Kerr modes with hopping on an infinite chain of linked triangles

The a are boson annihilation operators, with no limit on the numbers n = a†a. H is the sum of h over all shifts of the site numbers by multiples of 3. Enclose the ground-state energy per cell, e₀, for
  (a) h = 4a₁†a₁ + 4a₂†a₂ + 4a₃†a₃ + 2a₁†²a₁² + 2a₂†²a₂² + a₃†²a₃² − (6a₁ + 3a₃ + 6a₂†a₁ + a₃†a₁ + 6a₃†a₂ + 6a₄†a₃ + h.c.)
  (b) h = −8a₁†a₁ − 8a₂†a₂ − 8a₃†a₃ + 2a₁†²a₁² + a₂†²a₂² + 2a₃†²a₃² − (12a₁ + 3a₂ + 12a₃ + 6a₂†a₁ + 4a₃†a₁ + 6a₃†a₂ + 4a₄†a₃ + h.c.)
  (c) h = 6a₁†a₁ − 2a₂†a₂ + 6a₃†a₃ + a₁†²a₁² + 3a₂†²a₂² + 3a₃†²a₃² − (8a₁ + 12a₂ + 12a₃ + 4a₂†a₁ + 6a₃†a₁ + 6a₃†a₂ + 4a₄†a₃ + h.c.)
  (d) h = a₁†a₁ + 6a₂†a₂ − 8a₃†a₃ + a₁†²a₁² + 3a₂†²a₂² + a₃†²a₃² − (8a₁ + 8a₃ + 6a₂†a₁ + 4a₃†a₁ + 4a₃†a₂ + 3a₄†a₃ + h.c.)

(a) With |A|² = A†A, put each term that changes the n's into a square:
  6|a₁ − a₂|² = 6a₁†a₁ + 6a₂†a₂ − (6a₂†a₁ + h.c.)
  |a₁ − a₃|² = a₁†a₁ + a₃†a₃ − (a₃†a₁ + h.c.)
  (1/2)|4a₂ − 3a₃|² = 8a₂†a₂ + (9/2)a₃†a₃ − (6a₃†a₂ + h.c.)
  6|a₃ − a₄|² = 6a₃†a₃ + 6a₄†a₄ − (6a₄†a₃ + h.c.)
  3|−2 + a₁|² = 12 + 3a₁†a₁ − (6a₁ + h.c.)
  (3/2)|−2 + a₃|² = 6 + (3/2)a₃†a₃ − (3a₃ + h.c.)
Since a†²a² = n(n − 1), what is left, up to shifts, is −18 and a function of each whole number n:
  2n₁(n₁ − 1) − 12n₁ ≥ −24, at n₁ = 3
  2n₂(n₂ − 1) − 10n₂ ≥ −18, at n₂ = 3
  n₃(n₃ − 1) − 9n₃ ≥ −25, at n₃ = 5
The squares are nonnegative, so adding all this gives e₀ ≥ −85.

For an upper bound, take coherent states with α = (1.8, 1.6, 2) in every cell, which replace each a and a† by its α. Then ⟨h⟩ = 4·3.24 + 4·2.56 + 4·4 + 2·10.4976 + 2·6.5536 + 16 − 12·1.8 − 6·2 − 12·2.88 − 2·3.6 − 12·3.2 − 12·3.6 = −67.6576.

Hence −85 ≤ e₀ ≤ −67.6576, a gap of 26% of the trial energy's depth below the vacuum (at 0).

(b) Take
  (1/2)|4a₁ − 3a₂|² = 8a₁†a₁ + (9/2)a₂†a₂ − (6a₂†a₁ + h.c.)
  4|a₁ − a₃|² = 4a₁†a₁ + 4a₃†a₃ − (4a₃†a₁ + h.c.)
  (1/2)|3a₂ − 4a₃|² = (9/2)a₂†a₂ + 8a₃†a₃ − (6a₃†a₂ + h.c.)
  4|a₃ − a₄|² = 4a₃†a₃ + 4a₄†a₄ − (4a₄†a₃ + h.c.)
  4|−3 + a₁|² = 36 + 4a₁†a₁ − (12a₁ + h.c.)
  |−3 + a₂|² = 9 + a₂†a₂ − (3a₂ + h.c.)
  4|−3 + a₃|² = 36 + 4a₃†a₃ − (12a₃ + h.c.)
What is left, up to shifts, is −81 and
  2n₁(n₁ − 1) − 28n₁ ≥ −112, at n₁ = 7
  n₂(n₂ − 1) − 18n₂ ≥ −90, at n₂ = 9
  2n₃(n₃ − 1) − 28n₃ ≥ −112, at n₃ = 7
So e₀ ≥ −395.

For an upper bound, take coherent states with α = (2.5, 3, 2.5) in every cell. Then ⟨h⟩ = −8·6.25 − 8·9 − 8·6.25 + 2·39.0625 + 81 + 2·39.0625 − 24·2.5 − 6·3 − 24·2.5 − 12·7.5 − 8·6.25 − 12·7.5 − 8·6.25 = −352.75.

Hence −395 ≤ e₀ ≤ −352.75, a gap of 12% of the trial energy's depth below the vacuum (at 0).

(c) Take
  4|a₁ − a₂|² = 4a₁†a₁ + 4a₂†a₂ − (4a₂†a₁ + h.c.)
  (3/10)|4a₁ − 5a₃|² = (24/5)a₁†a₁ + (15/2)a₃†a₃ − (6a₃†a₁ + h.c.)
  6|a₂ − a₃|² = 6a₂†a₂ + 6a₃†a₃ − (6a₃†a₂ + h.c.)
  (1/5)|5a₃ − 4a₄|² = 5a₃†a₃ + (16/5)a₄†a₄ − (4a₄†a₃ + h.c.)
  4|−2 + a₁|² = 16 + 4a₁†a₁ − (8a₁ + h.c.)
  6|−2 + a₂|² = 24 + 6a₂†a₂ − (12a₂ + h.c.)
  6|−2 + a₃|² = 24 + 6a₃†a₃ − (12a₃ + h.c.)
What is left, up to shifts, is −64 and
  n₁(n₁ − 1) − 10n₁ ≥ −30, at n₁ = 5
  3n₂(n₂ − 1) − 18n₂ ≥ −36, at n₂ = 3
  3n₃(n₃ − 1) − (37/2)n₃ ≥ −38, at n₃ = 4
So e₀ ≥ −168.

For an upper bound, take coherent states with α = (2.2, 1.8, 1.8) in every cell. Then ⟨h⟩ = 6·4.84 − 2·3.24 + 6·3.24 + 23.4256 + 3·10.4976 + 3·10.4976 − 16·2.2 − 24·1.8 − 24·1.8 − 8·3.96 − 12·3.96 − 12·3.24 − 8·3.96 = −142.9488.

Hence −168 ≤ e₀ ≤ −142.9488, a gap of 18% of the trial energy's depth below the vacuum (at 0).

(d) Take
  (2/5)|3a₁ − 5a₂|² = (18/5)a₁†a₁ + 10a₂†a₂ − (6a₂†a₁ + h.c.)
  (1/5)|5a₁ − 4a₃|² = 5a₁†a₁ + (16/5)a₃†a₃ − (4a₃†a₁ + h.c.)
  2|2a₂ − a₃|² = 8a₂†a₂ + 2a₃†a₃ − (4a₃†a₂ + h.c.)
  (3/20)|4a₃ − 5a₄|² = (12/5)a₃†a₃ + (15/4)a₄†a₄ − (3a₄†a₃ + h.c.)
  (8/3)|−3 + a₁|² = 24 + (8/3)a₁†a₁ − (8a₁ + h.c.)
  (8/3)|−3 + a₃|² = 24 + (8/3)a₃†a₃ − (8a₃ + h.c.)
What is left, up to shifts, is −48 and
  n₁(n₁ − 1) − (841/60)n₁ ≥ −842/15, at n₁ = 8
  3n₂(n₂ − 1) − 12n₂ ≥ −18, at n₂ = 2
  n₃(n₃ − 1) − (274/15)n₃ ≥ −278/3, at n₃ = 10
So e₀ ≥ −1074/5 = −214.8.

For an upper bound, take coherent states with α = (2.5, 1.5, 3) in every cell. Then ⟨h⟩ = 6.25 + 6·2.25 − 8·9 + 39.0625 + 3·5.0625 + 81 − 16·2.5 − 16·3 − 12·3.75 − 8·7.5 − 8·4.5 − 6·7.5 = −191.

Hence −214.8 ≤ e₀ ≤ −191, a gap of 12% of the trial energy's depth below the vacuum (at 0).